Moment hierarchy for the spin-1/2 XY model on the J₁–J₂–J₃ honeycomb lattice, J = (1, 1, −0.4)

Spins 1/2 with Pauli matrices X, Y, Z sit on the infinite J₁–J₂–J₃ honeycomb lattice. Its 2D cell has two sites (A1, A2), and A2(−1,0) is A2 shifted by (−1,0) cells. Each cell's twelve bonds form three symmetry classes:
class 1, J₁ = 1: A1–A2, A1–A2(−1,0), A1–A2(0,−1) (first neighbours, making a connected net)
class 2, J₂ = 1: A1–A1(1,0), A1–A1(0,1), A1–A1(1,−1), A2–A2(1,0), A2–A2(0,1), A2–A2(1,−1) (second neighbours, making separate nets)
class 3, J₃ = −0.4: A1–A2(1,−1), A1–A2(−1,1), A1–A2(−1,−1) (third neighbours, making separate nets)
H = Σ J (XᵢXⱼ + YᵢYⱼ) counts each bond once. Bound the ground-state energy per site, e.

Bounds and proved ranges are rounded outwards (lower ends down, upper ends up). Gaps and percentages come from the printed numbers.

Let t₁, t₂, t₃ be the means of ⟨XX + YY⟩ over each class. Then e = 1.5 t₁ + 3t₂ − 0.6 t₃. Averaged over spin rotations about z, a bond has ⟨XX⟩ = ⟨YY⟩ = t/2. One bond splits into blocks with ZZ = −1 and 1, with levels −2, 2, 0 in classes 1 and 2; −0.8, 0.8, 0 in class 3. Term by term, e ≥ −(9/2) × 2 − (3/2) × 0.8 = −10.2000.

Any state bounds e from above. These repeat a unit along the given cell vectors, perhaps with commuting or disjoint gates on top, so that interval arithmetic can evaluate them on the infinite lattice.
optimized unit | repeated by | e ≤
four unentangled spins | (1,0) (1,−2) | −2.1 + 10⁻⁶
four spins with 24 commuting gates exp(−iθSᶻSᶻ), one a bond, in local axes | (1,0) (1,−2) | −2.3701
one 16-site cluster | (3,−2) (1,2) | −2.2923
one 16-site cluster joined by three 4-site gates | (3,−2) (1,2) | −2.3481

The matrix ⟨P†Q⟩ over any list of operators is positive semidefinite in every state. A ground state averaged over symmetries keeps its energy, so entries can be equated under translations and 12 point operations, and many vanish or coincide by spin symmetries and time reversal. Optimizing over the remaining entries, or moments, is a semidefinite program, whose dual certificate is verified in interval arithmetic. The list is centred on A1, with 1 included, and reach is the sum of an operator's sites' distances from the centre, in bonds. For example, with A1, A2, A1(1,0), A2(1,−1) as sites 0 to 3, the matrix's real part includes
P \ Q | X₀ | X₁ | X₂ | iZ₀Y₂ | iZ₀Y₃
X₀ | 1 | (1/2)t₁ | (1/2)t₂ | (1/2)t₂ | (1/2)t₃
X₁ | (1/2)t₁ | 1 | (1/2)t₁ | 0 | 0
X₂ | (1/2)t₂ | (1/2)t₁ | 1 | −⟨Z₀Z₂⟩ | 0
iZ₀Y₂ | (1/2)t₂ | 0 | −⟨Z₀Z₂⟩ | 1 | (1/2)t₁
iZ₀Y₃ | (1/2)t₃ | 0 | 0 | (1/2)t₁ | 1

rung | operators added (how many) | moments | e ≥ | relative gap to −2.3701 | uncertified t₁, t₂, t₃ | seconds
1 | X, Y, Z to reach 1 (39); H's own bond strings to reach 1 (24) | 14 | −2.9169 | 23% | −0.50, −0.49, 1.14 | <0.1
2 | X, Y, Z to reach 5 (543); H's own bond strings to reach 3 (222) | 561 | −2.9169 | 23% | −0.50, −0.49, 1.14 | 3
3 | other Pauli strings on bonds to reach 2 (315) | 1041 | −2.5382 | 7.1% | −0.41, −0.45, 0.96 | 5
4 | X, Y, Z to reach 6 (759); H's own bond strings to reach 4 (330); other Pauli strings on bonds to reach 3 (777) | 2427 | −2.5315 | 6.8% | −0.42, −0.44, 0.96 | 32
Here and below, a list inherits the bound of any list that it contains, where that is higher than its own solve gave.

Starting from rung 3's −2.5382, each group of operators is either dropped or extended by one shell, and the extensions' gains were used to choose rung 4:
operators | e ≥ if dropped | next reach (how many) | moments | e ≥ if extended
X, Y, Z | −2.8328 | 6 (759) | 1115 | −2.5338
H's own bond strings | −2.5382 | 4 (330) | 1325 | −2.5382
other Pauli strings on bonds | −2.9169 | 3 (777) | 2053 | −2.5343
Dropping other Pauli strings on bonds costs most, 0.3787 or 225% of that rung's gap. Of the extensions that were run, that of X, Y, Z gains most, 0.0044 or 2.6% of that rung's gap.

Rung 4 raises the −10.2000 found by hand to −2.5315, with a separate certificate that isn't printed. So −2.5315 ≤ e ≤ −2.3701, which is 0.2701 to 0.4315 below the unentangled state's −2.1. Diagonalizing 16 sites with periods (3,−2) (1,2) gives an uncertified −2.4546. Minimizing and maximizing a mean under rung 3 and e ≤ −2.3701 bounds it too.
symmetry-averaged mean | rung 4, uncertified | best trial state | proved range
t₁ | −0.418 | −0.399 | −0.588 to −0.216
t₂ | −0.443 | −0.391 | −0.573 to −0.315
t₃ | 0.958 | 0.995 | 0.439 to 1.149
XX on A1–A2(1,0) (2 steps) | −0.117 | not run | −0.231 to 0.117
XX on A1–A1(1,1) (2 steps) | −0.077 | not run | −0.228 to 0.383
XX on A1–A2(1,1) (3 steps) | 0.345 | not run | −0.373 to 0.604
XX on A1–A2(2,0) (3 steps) | −0.088 | not run | not run
XX on A1–A2(2,1) (4 steps) | −0.136 | not run | not run

At other values of J₂, rung 3 and a state with commuting gates, its repeating unit and angles chosen afresh for each row, give these bounds, beside the rung's uncertified means:
J₂ | e ≥ | e ≤ | relative gap | t₁ | t₂ | t₃ | XX on A1–A2(1,0)
0.25 | −1.6604 | −1.5498 | 7.1% | −0.58 | −0.30 | 0.93 | −0.11
0.5 | −1.9178 | −1.8047 | 6.3% | −0.50 | −0.38 | 1.01 | −0.13
0.75 | −2.2154 | −2.0812 | 6.4% | −0.45 | −0.41 | 1.01 | −0.13
1.25 | −2.8884 | −2.6671 | 8.3% | −0.37 | −0.49 | 0.84 | −0.09
1.5 | −3.2695 | −2.9698 | 10% | −0.32 | −0.53 | 0.71 | −0.05
2 | −4.0957 | −3.5350 | 16% | −0.26 | −0.56 | 0.56 | −0.03